Casimir bounds for Fe₁₀ as a 10-site fragment of the face-centred cubic lattice

All 10 sites are Fe³⁺ (s = 5/2). H = Σ J Sᵢ·Sⱼ over 21 bonds (model values, cm⁻¹):
J = 20 on 1–2, 1–3, 1–5, 2–4, 2–5, 2–7, 2–8, 2–9, 3–5, 3–8, 4–6, 4–9, 5–6, 5–8, 5–9, 6–9, 7–8, 7–10, 8–9, 8–10, 9–10
Bound E₀, the lowest of its 6.0×10⁷ energies, by splitting H into solvable pieces.

Bounds, including those in the coupled state's steps, are rounded outwards (lower ones down, upper ones up). Gaps, the slack and its shares come from the printed numbers.

If H is a sum of pieces, E₀ is at least the sum of their lowest eigenvalues. S(A) sums the spins on the sites A, so S(A)² = Σ s(s+1) + 2Σ Sᵢ·Sⱼ. Two such spins of sizes a and b, coupled to c (written a ⊗ b → c), have S(A)·S(B) = [c(c+1) − a(a+1) − b(b+1)]/2. Images are under the 3 symmetries generated by (1 4 7)(3 6 10)(5 9 8).

Minimizing each bond, E₀ ≥ −21×20×(5/2)×(5/2 + 1) = −3675. That would need S₂·S(1,4,5,7,8,9) = −6×8.75 = −52.5, below its minimum −40.

A star is a site with some of its neighbours. A linear program shares the couplings among stars:
  10 S₂·S(1,4,5,7,8,9) ≥ −10×(5/2)×(15 + 1) = −400
  10 S₅·S(1,2,3,6,8,9) ≥ −10×(5/2)×(15 + 1) = −400; likewise S₈·S(2,3,5,7,9,10) and S₉·S(2,4,5,6,8,10)
  10 S₁·S(2,3,5) ≥ −10×(5/2)×(15/2 + 1) = −212.5; likewise S₄·S(2,6,9) and S₇·S(2,8,10)
  10 S₃·S(1,5,8) ≥ −10×(5/2)×(15/2 + 1) = −212.5; likewise S₆·S(4,5,9) and S₁₀·S(7,8,9)
Pairs in several pieces get their full J: 2×10 = 20 on 1–2, 1–3, 1–5, 2–5, 3–5, 3–8, 5–8 (and pairs equivalent by symmetry). So E₀ ≥ −400 − 3×400 − 3×212.5 − 3×212.5 = −2875. No weights do better: ⟨Sᵢ·Sⱼ⟩ = −6.25 on 1–2, 1–5, 2–4, 2–7, 3–5, 3–8, 4–9, 5–6, 6–9, 7–8, 8–10, 9–10; −8.75 on 1–3, 4–6, 7–10; −85/12 on 2–5, 2–8, 2–9, 5–8, 5–9, 8–9 obeys all such inequalities at this energy. But it makes S(2,5,8,9)² = 35 + 2×(−6×85/12) = −50, below its minimum 0.

Adding triangles and tetrahedra:
  10 S₂·S(1,4,7) ≥ −10×(5/2)×(15/2 + 1) = −212.5
  5 S(2,5,8,9)² ≥ 0
  5 S(1,2,5)² ≥ 5×(1/2)×(3/2) = 3.75; likewise S(2,4,9)² and S(2,7,8)²
  5 S(1,3,5)² ≥ 5×(1/2)×(3/2) = 3.75; likewise S(4,6,9)² and S(7,8,10)²
  10 S₃·S(1,8) ≥ −10×(5/2)×(5 + 1) = −150; likewise S₆·S(4,5) and S₁₀·S(7,9)
  5 S(3,5,8)² ≥ 5×(1/2)×(3/2) = 3.75; likewise S(5,6,9)² and S(8,9,10)²
Pairs in several pieces get their full J: 2×10 = 20 on 1–2, 1–3, 1–5, 2–5, 3–5, 3–8, 5–8 (and pairs equivalent by symmetry). Subtract the squares' s(s+1) terms, 155×8.75 = 1356.25. So E₀ ≥ −212.5 + 3×3.75 + 3×3.75 − 3×150 + 3×3.75 − 1356.25 = −1985. Bicliques such as S(1,8)·S(2,3,5) gain nothing.

S(A)², S(B)² and S(A)·S(B) commute, so mixed pieces are solvable too, bonded or not:
  20 S₂·S(1,4,5,7,8,9) + 3 S(1,4,5,7,8,9)² is least at 5/2 ⊗ 8 → 11/2: 20×(−22.5) + 3×72 = −234
  20 S₃·S(1,5,8) + 4.55 S(1,5,8)² is least at 5/2 ⊗ 9/2 → 2: 20×(−13.75) + 4.55×24.75 = −162.3875 [3 images]
  −6 S₁·S(7,8) + 2.45 S(7,8)² is least at 5/2 ⊗ 3 → 11/2: −6×7.5 + 2.45×12 = −15.6 [3 images]
  −6 S₁·S(8,9) + 2.45 S(8,9)² is least at 5/2 ⊗ 3 → 11/2: −6×7.5 + 2.45×12 = −15.6 [3 images]
  −3.1 S₁·S₈ ≥ −3.1×(5/2)×(5/2) = −19.375; likewise S₄·S₅ and S₇·S₉
Pairs in several pieces get their full J: 6 − 6 = 0 on 1–4, 1–9; 9.1 + 6 + 4.9 = 20 on 1–5, 5–8; 9.1 + 6 − 3.1 − 2×6 = 0 on 1–8 (and pairs equivalent by symmetry). Subtract the squares' s(s+1) terms, 88.35×8.75 = 773.0625. So E₀ ≥ −234 − 3×162.3875 − 3×15.6 − 3×15.6 − 3×19.375 − 773.0625 = −1645.95.

Any state's mean energy bounds E₀ from above. A collinear state with 3, 4, 5, 7, 9 down frustrates 1–2, 2–8, 3–5, 4–9, 5–9, 8–10 and gives −15×125 + 6×125 = −1125. In a coupled state Sᵢ acts as gᵢS(A) (projection theorem), with g = 1 at first. Joining A to B adds the energy K times the product S(A)·S(B), where K = Σ J gᵢgⱼ over the bonds between them:
  Align S(1,8) to 5: g = 1/2.
  Align S(2,10) to 5: g = 1/2.
  Align S(4,5) to 5: g = 1/2.
  S(1,8) with S₃, 5 ⊗ 5/2 → 5/2: product (8.75 − 30 − 8.75)/2 = −15, K = 2×20×(1/2) = 20, energy −300; g scales by (30 − 15)/8.75 = 12/7 and −5/7.
  S(4,5) with S₉, 5 ⊗ 5/2 → 13/2: product (48.75 − 30 − 8.75)/2 = 5, K = 2×20×(1/2) = 20, energy 100; g scales by (30 + 5)/48.75 = 28/39 and 11/39.
  S(4,5,9) with S₆, 13/2 ⊗ 5/2 → 4: product (20 − 48.75 − 8.75)/2 = −18.75, K = 2×20×(14/39) + 20×(11/39) = 20, energy −375; g scales by (48.75 − 18.75)/20 = 3/2 and −1/2.
  S(4,5,6,9) with S₇, 4 ⊗ 5/2 → 13/2: product (48.75 − 20 − 8.75)/2 = 10, K = 0, energy 0; g scales by (20 + 10)/48.75 = 8/13 and 5/13.
  S(1,3,8) with S(2,10), 5/2 ⊗ 5 → 9/2: product (24.75 − 8.75 − 30)/2 = −7, K = 3×20×(1/2)×(6/7) = 180/7, energy −180; g scales by (8.75 − 7)/24.75 = 7/99 and 92/99.
  S(1,2,3,8,10) with S(4,5,6,7,9), 9/2 ⊗ 13/2 → 2: product (6 − 24.75 − 48.75)/2 = −33.75, K > 19.396, energy < −654.6.
So E₀ ≤ −300 + 100 − 375 − 180 − 654.6 = −1409.6, with S = 2.

method | certified E₀ | relative gap to −1545.8
21 bonds | ≥ −3675.0 | 138%
+ 252 stars | ≥ −2875.0 | 86%
+ 14 triangles and tetrahedra | ≥ −1985.0 | 28%
+ 36 bicliques | ≥ −1985.0 | 28%
13 pieces as above | ≥ −1646.0 | 6.5%
best mixed pieces found (0.4 s) | ≥ −1634.5 | 5.7%
SDP, ⟨O†O⟩ ≥ 0 for O linear in the spins (15 moments, <0.1 s) | ≥ −1870.5 | 21%
SDP, O quadratic (360 moments, 0.2 s) | ≥ −1577.8 | 2.1%
collinear | ≤ −1125.0 | 27%
coupled | ≤ −1409.6 | 8.8%
matrix-product state (80 multiplets kept, S = 0, 4 s) | ≤ −1545.8 | 0

Uncertified ⟨Sᵢ·Sⱼ⟩, averaged over images, in the matrix-product state (coupled state in brackets): −5.15 (−4.74) on 1–2, −6.49 (−6.75) on 1–3, −1.73 (0.35) on 1–5, −2.87 (−4.09) on 2–5, −1.93 (−2.57) on 3–5, −5.87 (−6.10) on 3–8, −1.73 (0.43) on 5–8. The last split's slack, −1545.8 + 1645.95 = 100.15, divides among its pieces by how far their means in that state (from unrounded correlations) exceed their minima:
piece | mean | minimum | share with images
20 S₃·S(1,5,8) + 4.55 S(1,5,8)² | −151 | −162.3875 | 34%
−6 S₁·S(8,9) + 2.45 S(8,9)² | −7.4 | −15.6 | 25%
−6 S₁·S(7,8) + 2.45 S(7,8)² | −7.7 | −15.6 | 24%
−3.1 S₁·S₈ | −15.9 | −19.375 | 10%
20 S₂·S(1,4,5,7,8,9) + 3 S(1,4,5,7,8,9)² | −226.6 | −234 | 7%